Density-matrix bounds for ClCO⁺ as O–C–Cl bends, (6e, 5o)

The model geometry is linear, with these bond lengths in Å: C–O 1.12; C–Cl 1.56. From there the angle O–C–Cl is set to θ = 90°, 105°, 120°, 135°, 150°, 165° and 180°. At each point H is the Coulomb Hamiltonian of 6 electrons in the 5 natural orbitals of a ¹A′ CASSCF/cc-pVDZ solution, with 12 inner orbitals (10 a′, 2 a″) kept full. This finite model is defined by its integrals in double precision, and its lower bounds say nothing about the continuum.

Orbitals at 165° (Cs labels; main atomic weights):
1 (a′): on O; O 2p 44%, O 2s 43%
2 (a″): π(C–O); O 2p 69%, C 2p 28%
3 (a′): in-plane π(C–O); O 2p 68%, C 2p 27%
4 (a′): in-plane π*(C–O, C–Cl); C 2p 57%, O 2p 29%
5 (a″): π*(C–O, C–Cl); C 2p 59%, O 2p 28%

E(θ) is H's lowest singlet eigenvalue, in millihartree (mEh) from −571.886 hartree. The correlation energy will mean its depth below the restricted Hartree–Fock solution of H that is reached from Φ, the closed-shell determinant of these orbitals with most weight in that state. How do the lower bounds hold up along this path, and do MP2 or coupled cluster fall below them?

Energy bounds are rounded outwards (lower ones down, upper ones up), and MP2, CCSD and CCSD(T) energies towards E. The bounds' gaps, and the percentages that follow, come from the printed numbers.

⟨H⟩ is linear in the one- and two-electron density matrices (the moments), so its minimum under conditions that every state obeys is a lower bound, here certified in interval arithmetic. The minimizing moments are called the optimum. With annihilators a, occupations n = a†a and their total N, ⟨B†B⟩ ≥ 0 for any linear combination B of monomials aa (D), a†a† (Q) or a†a (G). For aaa (T1) or a†aa (T2), the three-electron terms cancel in ⟨B†B + BB†⟩ ≥ 0. The moments are spin-invariant, and obey the sum rules ⟨X(N − 6)⟩ = ⟨XS_z⟩ = 0 for X = 1 or a†a.

Full CI gives the trial state Ψ (¹A′), which is numerically exact, so the gaps below are the lower bounds' own slack.
θ | natural occupations | weight of Φ | correlation energy | E ≤
90° | 1.99 1.95 1.86 0.14 0.05 | 0.90 | 107 | 116.055
105° | 2.00 1.95 1.88 0.13 0.05 | 0.91 | 113 | 40.923
120° | 2.00 1.95 1.91 0.09 0.06 | 0.93 | 106 | −16.420
135° | 2.00 1.95 1.93 0.07 0.05 | 0.94 | 99.0 | −54.613
150° | 2.00 1.95 1.94 0.06 0.05 | 0.94 | 93.9 | −78.028
165° | 2.00 1.95 1.95 0.06 0.05 | 0.95 | 90.4 | −90.322
180° | 2.00 1.95 1.95 0.05 0.05 | 0.95 | 89.0 | −94.037

Lower bounds, with each gap as a share of the correlation energy:
θ | DQ | DQG | DQG+T1 | DQG+T1+T2
90° | −149 (248%) | 110.19 (5.5%) | 113.15 (2.7%) | 115.568 (0.46%)
105° | −235 (244%) | 35.78 (4.6%) | 37.84 (2.7%) | 40.198 (0.64%)
120° | −281 (250%) | −20.64 (4.0%) | −19.25 (2.7%) | −17.251 (0.78%)
135° | −306 (254%) | −58.14 (3.6%) | −57.14 (2.6%) | −55.447 (0.84%)
150° | −318 (256%) | −81.07 (3.2%) | −80.32 (2.4%) | −78.833 (0.86%)
165° | −322 (256%) | −93.06 (3.0%) | −92.47 (2.4%) | −91.096 (0.86%)
180° | −323 (257%) | −96.65 (2.9%) | −96.13 (2.4%) | −94.795 (0.85%)
mean seconds | 0.03 | 0.05 | 0.07 | 0.2

Next is the DQG optimum, uncertified. An eigenvalue is the least value of a condition's mean square over B with coefficients of norm 1 (– if above −10⁻⁵).
θ | DQG gap | largest difference from Ψ's occupations | T1 eigenvalue | T2 eigenvalue | gap closed by T1
90° | 5.865 | 0.012 | −0.0090 | −0.013 | 50%
105° | 5.143 | 0.012 | −0.0054 | −0.0089 | 40%
120° | 4.22 | 0.0095 | −0.0033 | −0.0058 | 33%
135° | 3.527 | 0.0073 | −0.0022 | −0.0039 | 28%
150° | 3.042 | 0.0058 | −0.0016 | −0.0027 | 25%
165° | 2.738 | 0.0048 | −0.0012 | −0.0021 | 22%
180° | 2.613 | 0.0044 | −0.0011 | −0.0019 | 20%

At 90°, where the DQG gap is largest in mEh, Ψ has the leading weights |22200⟩ 0.904, |22020⟩ 0.054, |21111⟩ 0.021 (digits are occupations of that point's natural orbitals, in order). The DQG optimum violates T2, for example on orbitals 2 [π(C–O)], 3 [mixed] and 5 [π*(C–O, C–Cl)]. Take B₁ = a†₅↓a₅↑a₂↑ and B₂ = a†₃↓a₃↑a₂↑ (braces are anticommutators).
rounded mean of | Ψ | DQG
{B₁†, B₁} = n₂↑n₅↑(1−n₅↓) + (1−n₂↑)(1−n₅↑)n₅↓ = n₅↓ + n₂↑n₅↑ − n₂↑n₅↓ − n₅↑n₅↓ | 0.0031 | 0.0019
{B₂†, B₂} = n₂↑n₃↑(1−n₃↓) + (1−n₂↑)(1−n₃↑)n₃↓ | 0.0048 | 0.0016
{B₁†, B₂} = [n₂↑ + (1−n₂↑)]a†₃↓a†₅↑a₅↓a₃↑ = a†₃↓a†₅↑a₅↓a₃↑ | 0.0035 | 0.0053
In the last column the cross term's size exceeds the Cauchy–Schwarz limit √(0.0019×0.0016) = 0.0017. For B = B₁ − B₂, ⟨B†B + BB†⟩ = 0.0019 + 0.0016 − 2×0.0053 = −0.0071, against 0.0009 in Ψ. Alone, this 2×2 block gives E ≥ 110.62, closing 7.3% of the gap.

That optimum also violates T1, for example on orbitals 2 [π(C–O)], 3 [mixed], 4 [in-plane π*(C–O)] and 5 [π*(C–O, C–Cl)]. Take B₁ = a₄↓a₃↑a₂↑ and B₂ = a₅↑a₂↓a₂↑.
rounded mean of | Ψ | DQG
{B₁†, B₁} = n₂↑n₃↑n₄↓ + (1−n₂↑)(1−n₃↑)(1−n₄↓) = 1 − n₂↑ − n₃↑ − n₄↓ + n₂↑n₃↑ + n₂↑n₄↓ + n₃↑n₄↓ | 0.0077 | 0.0052
{B₂†, B₂} = n₂↑n₂↓n₅↑ + (1−n₂↑)(1−n₂↓)(1−n₅↑) | 0.0022 | −0.0004
{B₁†, B₂} = [n₂↑ + (1−n₂↑)]a†₃↑a†₄↓a₅↑a₂↓ = a†₃↑a†₄↓a₅↑a₂↓ | 0.0022 | 0.0038
The last column's −0.0004 for B₂ is already impossible, and the cross term makes it worse. For B = B₁ − B₂, ⟨B†B + BB†⟩ = 0.0052 − 0.0004 − 2×0.0038 = −0.0028, against 0.0055 in Ψ. Alone, this 2×2 block gives E ≥ 110.40, closing 3.6% of the gap.

At 165°, Ψ has the leading weights |22200⟩ 0.947, |21111⟩ 0.021, |22020⟩ 0.015. The DQG optimum violates T1, for example on orbitals 3 [in-plane π(C–O)], 4 [in-plane π*(C–O, C–Cl)] and 5 [π*(C–O, C–Cl)]. Take B₁ = a₅↑a₄↑a₃↓ and B₂ = a₅↓a₄↑a₃↑.
rounded mean of | Ψ | DQG
{B₁†, B₁} = n₃↓n₄↑n₅↑ + (1−n₃↓)(1−n₄↑)(1−n₅↑) = 1 − n₃↓ − n₄↑ − n₅↑ + n₃↓n₄↑ + n₃↓n₅↑ + n₄↑n₅↑ | 0.0069 | 0.0065
{B₂†, B₂} = n₃↑n₄↑n₅↓ + (1−n₃↑)(1−n₄↑)(1−n₅↓) | 0.0011 | 0.0013
{B₁†, B₂} = [n₄↑ + (1−n₄↑)]a†₃↓a†₅↑a₅↓a₃↑ = a†₃↓a†₅↑a₅↓a₃↑ | 0.0027 | 0.0037
In the last column the cross term's size exceeds the Cauchy–Schwarz limit √(0.0065×0.0013) = 0.0029. For B = B₁ − 2B₂, ⟨B†B + BB†⟩ = 0.0065 + 4×0.0013 − 4×0.0037 = −0.0031, against 0.0005 in Ψ. Alone, this 2×2 block gains next to nothing.

That optimum also violates T2, for example on orbitals 2 [π(C–O)], 3 [in-plane π(C–O)] and 5 [π*(C–O, C–Cl)]. Take B₁ = a†₃↓a₃↑a₂↑ and B₂ = a†₅↓a₅↑a₂↑.
rounded mean of | Ψ | DQG
{B₁†, B₁} = n₂↑n₃↑(1−n₃↓) + (1−n₂↑)(1−n₃↑)n₃↓ = n₃↓ + n₂↑n₃↑ − n₂↑n₃↓ − n₃↑n₃↓ | 0.0069 | 0.0064
{B₂†, B₂} = n₂↑n₅↑(1−n₅↓) + (1−n₂↑)(1−n₅↑)n₅↓ | 0.0011 | 0.0012
{B₁†, B₂} = [n₂↑ + (1−n₂↑)]a†₃↑a†₅↓a₅↑a₃↓ = a†₃↑a†₅↓a₅↑a₃↓ | 0.0027 | 0.0037
In the last column the cross term's size exceeds the Cauchy–Schwarz limit √(0.0064×0.0012) = 0.0028. For B = B₁ − 2B₂, ⟨B†B + BB†⟩ = 0.0064 + 4×0.0012 − 4×0.0037 = −0.0036, against 0.0005 in Ψ. Alone, this 2×2 block gains next to nothing.

At 180°, Ψ has the leading weights |22200⟩ 0.948, |21111⟩ 0.021, |20220⟩ 0.014. The DQG optimum violates T2, for example on orbitals 2, 3 [π(C–O)] and 5 [π*(C–O, C–Cl)]. Take B₁ = a†₂↓a₅↓a₃↑ and B₂ = a†₂↑a₅↑a₃↑.
rounded mean of | Ψ | DQG
{B₁†, B₁} = (1−n₂↓)n₃↑n₅↓ + n₂↓(1−n₃↑)(1−n₅↓) = n₂↓ − n₂↓n₃↑ − n₂↓n₅↓ + n₃↑n₅↓ | 0.0074 | 0.0063
{B₂†, B₂} = (1−n₂↑)n₃↑n₅↑ + n₂↑(1−n₃↑)(1−n₅↑) | 0.0014 | 0.0010
{B₁†, B₂} = −[n₃↑ + (1−n₃↑)]a†₂↑a†₅↓a₅↑a₂↓ = −a†₂↑a†₅↓a₅↑a₂↓ | −0.0026 | −0.0035
In the last column the cross term's size exceeds the Cauchy–Schwarz limit √(0.0063×0.0010) = 0.0025. For B = B₁ + 2B₂, ⟨B†B + BB†⟩ = 0.0063 + 4×0.0010 − 4×0.0035 = −0.0037, against 0.0026 in Ψ. Alone, this 2×2 block, the better of two tried, gives E ≥ −96.61, closing 1.5% of the gap.

MP2, CCSD (iterated from the CISD amplitudes) and CCSD(T) are floating-point values for the same H, on the restricted Hartree–Fock solution that Φ relaxes to.
θ | HOMO–LUMO gap (hartree) | MP2 | CCSD | CCSD(T)
90° | 0.60 | 142.0 | 119.2 | 117.21
105° | 0.70 | 60.2 | 43.0 | 41.96
120° | 0.78 | −1.4 | −14.4 | −15.51
135° | 0.85 | −41.6 | −52.69 | −53.82
150° | 0.91 | −66.1 | −76.28 | −77.33
165° | 0.95 | −79.2 | −88.70 | −89.67
180° | 0.97 | −83.2 | −92.45 | −93.41
All the values shown lie above the upper bounds, and so above E.

One point's lower bound and another's upper bound enclose E(90°) − E(180°), which the trial energies put at 210.092.
conditions | at least | at most | width over that
DQG | 110.19 − (−94.037) = 204.227 | 116.055 − (−96.65) = 212.705 | 4.0%
DQG+T1 | 113.15 − (−94.037) = 207.187 | 116.055 − (−96.13) = 212.185 | 2.4%
DQG+T1+T2 | 115.568 − (−94.037) = 209.605 | 116.055 − (−94.795) = 210.85 | 0.59%
DQG proves that 180° is the lowest of these points in this orbital space, whereas DQ cannot rule out 90°, 105°, 120°, 135°, 150° or 165°.